Stability against breakup of charges (−2, +2, +2, −1, −1) of masses (10, 2, 1.5, 1.5, 1) in a plane

Five point charges move in a continuous plane, with H = Σ pᵢ²/2mᵢ + Σᵢ<ⱼ qᵢqⱼ/rᵢⱼ and ħ = 1. Particles 1 to 5 have charges −2, +2, +2, −1, −1 and masses 10, 2, 1.5, 1.5, 1. E is the bottom of the spectrum, at zero total momentum. Labels such as 12 name groups of particles. Is there a bound state, and by how much?

All bounds are rounded outwards (lower ones down, upper ones up), with T rounded up. Percentages come from the printed numbers and, except the first trial function's, are rounded down.

By the HVZ theorem the continuum starts at the lowest breakup into two fragments. A trial energy proves binding only against lower bounds on those. A fragment with no attraction counts as 0, and a pair with attraction −g/r and ν = 1/mᵢ + 1/mⱼ has −2g²/ν. Triples are bounded below by a verified local energy (Barta) or by their pairs, and quadruples by a splitting into triples. Upper bounds come from Gaussians or from their own breakups. Rounded outwards:
12: g = 4, ν = 0.6, energy [−53.334, −53.333]
13: g = 4, ν = 23/30, energy [−41.740, −41.739]
24: g = 2, ν = 7/6, energy [−6.858, −6.857]
25: g = 2, ν = 1.5, energy [−5.334, −5.333]
34: g = 2, ν = 4/3, energy −6
35: g = 2, ν = 5/3, energy −4.8
123: [−55.152, −54.757], at least 2.6% below its pair 12
124: [−53.464, −53.333], not shown to be below its pair 12
125: [−53.442, −53.333], not shown to be below its pair 12
134: [−41.869, −41.739], not shown to be below its pair 13
135: [−41.912, −41.739], not shown to be below its pair 13
234: [−6.871, −6.857], not shown to be below its pair 24
235: [−5.343, −5.333], not shown to be below its pair 25
245: [−9.207, −9.168], at least 33% below its pair 24
345: [−8.189, −8.152], at least 35% below its pair 34
1234: [−66.803, −61.858]
1235: [−64.053, −60.275]
1245: [−53.479, −53.333]
1345: [−41.809, −41.739]
2345: [−13.019, −11.657]

The breakups are:
fragments | their charges | energy
1234 + 5 | +1, −1 | [−66.803, −61.858]
345 + 12 | 0, 0 | [−61.523, −61.485]
1235 + 4 | +1, −1 | [−64.053, −60.275]
125 + 34 | −1, +1 | [−59.442, −59.333]
124 + 35 | −1, +1 | [−58.264, −58.133]
123 + 45 | +2, −2 | [−55.152, −54.757]
1245 + 3 | −2, +2 | [−53.479, −53.333]
245 + 13 | 0, 0 | [−50.947, −50.907]
135 + 24 | −1, +1 | [−48.770, −48.596]
134 + 25 | −1, +1 | [−47.203, −47.072]
1345 + 2 | −2, +2 | [−41.809, −41.739]
2345 + 1 | +2, −2 | [−13.019, −11.657]
234 + 15 | +3, −3 | [−6.871, −6.857]
235 + 14 | +3, −3 | [−5.343, −5.333]
145 + 23 | −4, +4 | 0
The threshold is in [−66.803, −61.858]. If the lowest breakup has oppositely charged fragments, their 1/r tail binds them. So it's enough to get below the breakups whose fragments aren't oppositely charged, which lie at or above −61.523 (345 + 12). The fragments 1234 + 5 already do, so the system is bound whatever a trial function gives.

A first trial function is exp(−Σ aᵢⱼrᵢⱼ²), with a₁₂ = 70, a₁₃ = 0.29, a₂₄ = 0.071, a₂₅ = 0.052, a₃₄ = 3.1, a₃₅ = 0.98 and the rest zero. Its kinetic energy is Σaν ≈ (70 × 0.6 + 0.29 × 23/30 + 0.071 × 7/6 + 0.052 × 1.5 + 3.1 × 4/3 + 0.98 × 5/3) ≈ 48.1. Each ⟨1/r⟩ is √(2π/Ω), where Ω is the pair's resistance in a network of conductances aᵢⱼ: Ω₁₂ = 0.01427, Ω₁₃ = 2.447, Ω₁₄ = 2.655, Ω₁₅ = 3.176, Ω₂₃ = 2.453, Ω₂₄ = 2.660, Ω₂₅ = 3.181, Ω₃₄ = 0.3166, Ω₃₅ = 0.9752, Ω₄₅ = 1.286. The potential energy is −4 × 20.98 − 4 × 1.602 + 2 × 1.538 + 2 × 1.407 + 4 × 1.600 − 2 × 1.537 − 2 × 1.405 − 2 × 4.455 − 2 × 2.538 + 2.210 ≈ −95.7. The total, about −47.6, is 29% short of −66.803.

Sums of such Gaussians, with every aᵢⱼ locally optimized as a random search adds terms, under a growing cap on their widths, give in ball arithmetic the upper bounds U. Margins are relative, and rounded down.
Gaussians | U | margin below −66.803 | below −61.858 (no proof) | seconds
1 | −47.8 | −28.5% | −22.8% | 0.1
4 | −59.3 | −11.3% | −4.14% | 0.6
12 | −61.0 | −8.69% | −1.39% | 1.8
35 | −63.752 | −4.57% | 3.06% | 3.8
100 | −64.230 | −3.86% | 3.83% | 9.1
300 | −64.340 | −3.69% | 4.01% | 41

The system is bound, as argued above. But U doesn't get below −66.803, so no least binding energy is proved. A separate splitting of H into triples gives E ≥ −73.81, so the binding energy is at most 12.0.

In the last trial state (⟨1/r⟩ is rounded so as to raise the energy, and ⟨r⟩ is uncertified):
pairs | qᵢqⱼ | ⟨1/r⟩ | ⟨r⟩ | ⟨r⟩ of the pair alone
12 | −4 | 23.193 | 0.0939 | 0.0750
13 | −4 | 11.073 | 0.218 | 0.0958
14 | +2 | 4.8436 | 0.345 | –
15 | +2 | 3.6240 | 0.483 | –
23 | +4 | 6.6159 | 0.254 | –
24 | −2 | 5.2242 | 0.349 | 0.292
25 | −2 | 3.8099 | 0.488 | 0.375
34 | −2 | 5.7342 | 0.336 | 0.333
35 | −2 | 4.1120 | 0.481 | 0.417
45 | +1 | 2.7526 | 0.589 | –
Its potential energy is thus V ≤ −128.67, and its kinetic energy is found to be T ≤ 89.934/m₁ + 71.157/m₂ + 20.644/m₃ + 5.2365/m₄ + 2.5149/m₅. For other masses the same state, best dilated, gives E ≤ −V²/(4T). That proves binding if it's below each breakup whose fragments don't have opposite charges, since a 1/r tail binds any that do. For a fragment of three or more, lighter particles keep the lower bound, and ones f times as heavy at worst multiply it by f. For example:
change | T | E ≤ | those breakups ≥ | verdict
m₁ × 0.8 | 66.589 | −62.15 | −59.39 (12 + 345) | bound
m₁ × 1.25 | 62.542 | −66.17 | −63.37 (12 + 345) | bound
m₂ × 0.8 | 73.236 | −56.51 | −52.33 (12 + 345) | bound
m₂ × 1.25 | 57.225 | −72.32 | −72.19 (12 + 345) | bound
m₃ × 0.8 | 67.782 | −61.06 | −61.53 (12 + 345) | undecided
m₃ × 1.25 | 61.588 | −67.20 | −63.57 (12 + 345) | bound
m₄ × 0.8 | 65.214 | −63.46 | −61.53 (12 + 345) | bound
m₄ × 1.25 | 63.643 | −65.03 | −63.57 (12 + 345) | bound
m₅ × 0.8 | 64.970 | −63.70 | −61.53 (12 + 345) | bound
m₅ × 1.25 | 63.838 | −64.83 | −63.57 (12 + 345) | bound